Temple and Schur bounds for Fe₄ as a sulfide-bridged chain

Sites 1, 4 are Fe³⁺ (s = 5/2); sites 2, 3 are Fe²⁺ (s = 2). H = Σ J Sᵢ·Sⱼ over 3 bonds (model values, cm⁻¹):
J = 200 on 1–2, 3–4
J = 55 on 2–3
Bound E(S), the lowest energy of total spin S, and find the ground state's spin.

Bounds are rounded outwards (lower ones down, upper ones up), and the squared elements w and the terms of Schur's sum are rounded up. Errors and differences come from the printed numbers.

With S(…) summing spins, H is H₀ = 200 S₁·S₂ + 200 S₃·S₄ plus V = 55 S₂·S₃. If S(1,2) and S(3,4) have spins a and b, H₀ has Kambe's levels ε = 100 a(a+1) + 100 b(b+1) − 2950. Also 55 S₂·S₃ ≥ −55×2×(2 + 1) = −330.

By Weyl, a sector's nth level is at least its nth ε − 330; ρ is this bound for n = 2. Its first Kambe state has ⟨H⟩ = η ≥ E, where each bond of V adds J × projection factors × the dot product of the groups it joins. V's squared elements w to other states follow from 6j symbols, and only nonzero ones are listed. Temple gives E ≥ η − Σw/(ρ − η) if η < ρ. The Schur complement gives E ≥ L if L < ρ and Σ w/(ε − 330 − L) ≤ η − L.

S = 0, 5 multiplets: (a, b) = (1/2, 1/2) at ε = −2800, (3/2, 3/2) at −2200, (5/2, 5/2) at −1200, (7/2, 7/2) at 200, …
  η = −2800 + 55×(−4/3)×(−4/3)×(−3/4) = −8620/3, between −2873.34 and −2873.33, and ρ = −2530.
  To (3/2, 3/2) at −2200: w = 55²×98/9 < 32939
  Temple: E ≥ −2873.34 − 32939/343.33 ≥ −2969.3.
  Schur: L = −2951.5 works, as 32939/421.5 ≤ 78.15 ≤ 78.16.

S = 1, 13 multiplets: (a, b) = (1/2, 1/2) at ε = −2800, (1/2, 3/2) at −2500, (3/2, 1/2) at −2500, (3/2, 3/2) at −2200, …
  η = −2800 + 55×(−4/3)×(−4/3)×(1/4) = −24980/9, between −2775.56 and −2775.55, and ρ = −2830.
  To (1/2, 3/2) at −2500: w = 55²×224/81 < 8366
  To (3/2, 1/2) at −2500: w = 55²×224/81 < 8366
  To (3/2, 3/2) at −2200: w = 55²×490/81 < 18300
  Temple fails, as η ≥ ρ.
  Schur: L = −2953.9 works, as 8366/123.9 + 8366/123.9 + 18300/423.9 ≤ 67.53 + 67.53 + 43.18 = 178.24 ≤ 178.34.

S = 2, 18 multiplets: (a, b) = (1/2, 3/2) at ε = −2500, (3/2, 1/2) at −2500, (3/2, 3/2) at −2200, (1/2, 5/2) at −2000, …
  η = −2500 + 55×(−4/3)×(2/15)×(3/4) = −7522/3, between −2507.34 and −2507.33. The lowest ε is degenerate, so Weyl's E ≥ −2830 stands.

Diagonalization certifies −2920.329 ≤ E(0) ≤ −2920.328. Errors from that upper end, relative to η − E ≈ −2873.33 + 2920.328 = 46.998, with Schur and Ritz keeping the lowest Kambe states exactly:
  Weyl: ≥ −3130 (446%)
  Temple: ≥ −2969.3 (104%)
  1 state: ≥ −2951.5 (66%), ≤ −2873.33 (100%)
  2 states: ≥ −2920.52 (0.41%), ≤ −2919.35 (2.1%)
  3 states: ≥ −2920.329 (<0.01%), ≤ −2920.325 (<0.01%)
Second-order perturbation theory, −2873.33 − 32939/600 ≈ −2928.2, is too low by 17% of η − E.

For other spins Weyl gives E(3) ≥ −2530 from (3/2, 3/2), E(4) ≥ −2030 from (3/2, 5/2), E(5) ≥ −1530 from (5/2, 5/2), and no less for the rest. That leaves S = 0 and 1 open. With every sector diagonalized, E(0) ≤ −2920.328 and any other spin has E ≥ −2861.64, so 0 is lowest, by at least 58.688 cm⁻¹.